A particle in a wavy disc with the harmonics 3 and 6

A hard wall follows (1.5ρ cos t, ρ sin t), with ρ = 1 + 0.15 cos 3t − 0.05 cos 6t. Bound the lowest eigenvalue λ of the continuum −∇² inside.

Bounds, including those on the sums u and v, are rounded outwards (lower ones down, upper ones up). Percentages come from the printed bounds.

The area is 1.51875π, so Faber–Krahn gives λ ≥ 3.807. In polar coordinates, these two sums solve −∇²ψ = k²ψ exactly, for k = 2.02 and 2.19:

u = J₀(2.02r) − 0.22 J₁(2.02r) cos θ + 0.53 J₂(2.02r) cos 2θ + 0.77 J₃(2.02r) cos 3θ + 0.97 J₄(2.02r) cos 4θ + 0.07 J₅(2.02r) cos 5θ − 15 J₆(2.02r) cos 6θ
v = J₀(2.19r) − 0.29 J₁(2.19r) cos θ + 0.37 J₂(2.19r) cos 2θ + 0.76 J₃(2.19r) cos 3θ + 0.5 J₄(2.19r) cos 4θ + 0.44 J₅(2.19r) cos 5θ − 9.6 J₆(2.19r) cos 6θ

Along the part of the wall that symmetry doesn't repeat, with each term rounded to three decimals and left out if that gives zero:

t | r, θ | u on the wall | v on the wall
0° | 1.650, 0.0° | −0.351 − 0.046 + 0.252 + 0.280 + 0.174 + 0.005 − 0.297 = 0.017 | −0.393 − 0.026 + 0.164 + 0.304 + 0.111 + 0.040 − 0.287 = −0.087
15° | 1.628, 10.1° | −0.342 − 0.049 + 0.238 + 0.237 + 0.127 + 0.003 − 0.135 = 0.079 | −0.388 − 0.031 + 0.156 + 0.259 + 0.082 + 0.024 − 0.131 = −0.029
30° | 1.462, 21.1° | −0.243 − 0.073 + 0.191 + 0.105 + 0.012 − 0.001 + 0.093 = 0.084 | −0.320 − 0.071 + 0.133 + 0.118 + 0.008 − 0.007 + 0.091 = −0.048
45° | 1.140, 33.7° | 0.055 − 0.099 + 0.084 − 0.027 − 0.038 − 0.001 + 0.037 = 0.011 | −0.046 − 0.120 + 0.063 − 0.031 − 0.026 − 0.008 + 0.037 = −0.131
60° | 0.917, 49.1° | 0.310 − 0.084 − 0.024 − 0.069 − 0.024 − 0.005 = 0.104 | 0.220 − 0.109 − 0.019 − 0.083 − 0.017 − 0.001 − 0.005 = −0.014
75° | 0.931, 68.1° | 0.294 − 0.048 − 0.124 − 0.077 + 0.001 − 0.008 = 0.038 | 0.202 − 0.062 − 0.096 − 0.094 + 0.001 + 0.003 − 0.008 = −0.054
90° | 1.050, 90.0° | 0.155 − 0.201 + 0.041 + 0.025 = 0.020 | 0.056 − 0.153 + 0.028 + 0.025 = −0.044
105° | 1.151, 111.9° | 0.042 + 0.044 − 0.160 + 0.130 + 0.002 − 0.001 − 0.028 = 0.029 | −0.059 + 0.053 − 0.120 + 0.153 + 0.002 − 0.008 − 0.028 = −0.007
120° | 1.260, 130.9° | −0.071 + 0.070 − 0.034 + 0.146 − 0.073 + 0.001 − 0.029 = 0.010 | −0.168 + 0.080 − 0.025 + 0.170 − 0.049 + 0.005 − 0.029 = −0.016
135° | 1.410, 146.3° | −0.204 + 0.072 + 0.098 + 0.042 − 0.077 + 0.002 + 0.120 = 0.053 | −0.288 + 0.074 + 0.069 + 0.047 − 0.051 + 0.021 + 0.118 = −0.010
150° | 1.462, 158.9° | −0.243 + 0.073 + 0.191 − 0.105 + 0.012 + 0.001 + 0.093 = 0.022 | −0.320 + 0.071 + 0.133 − 0.118 + 0.008 + 0.007 + 0.091 = −0.128
165° | 1.316, 169.9° | −0.124 + 0.098 + 0.231 − 0.163 + 0.067 − 0.001 − 0.043 = 0.065 | −0.217 + 0.109 + 0.167 − 0.189 + 0.044 − 0.010 − 0.043 = −0.139
180° | 1.200, 180.0° | −0.010 + 0.113 + 0.230 − 0.156 + 0.065 − 0.001 − 0.053 = 0.188 | −0.110 + 0.134 + 0.171 − 0.183 + 0.044 − 0.011 − 0.053 = −0.008

A fine grid with a bound on the second derivative proves u ≥ 0.0043 and v ≤ −0.0056 on the whole wall. As v(0) = 1, a nodal domain of v lies inside, so λ ≤ 2.19² = 4.7961. If u were negative somewhere inside, that nodal domain would have the level 2.02², and so by Faber–Krahn an area of at least 1.417π. For r ≤ 0.35, |Jₘ(x)| ≤ (x/2)ᵐ/m! gives u ≥ J₀(0.707) − 0.118 > 0. The remaining area 1.39625π is too small. So u is positive, and by Barta λ ≥ 2.02² = 4.0804. Linear programs for the coefficients, which must leave a margin for the gaps in the grid, give:

highest order | lower | upper | gap/upper | time
0 | 2.12 | 7.19 | 71% | 0.1 s
1 | 2.38 | 5.64 | 58% | 0.2 s
2 | 3.38 | 5.64 | 40% | 0.3 s
4 | 3.78 | 5.06 | 25% | 0.3 s
7 | 4.11 | 4.75 | 13% | 0.6 s
11 | 4.22 | 4.64 | 9.1% | 1.1 s
17 | 4.32 | 4.55 | 5.1% | 1.0 s

The best lower bound, 4.32, beats Faber–Krahn by 13%.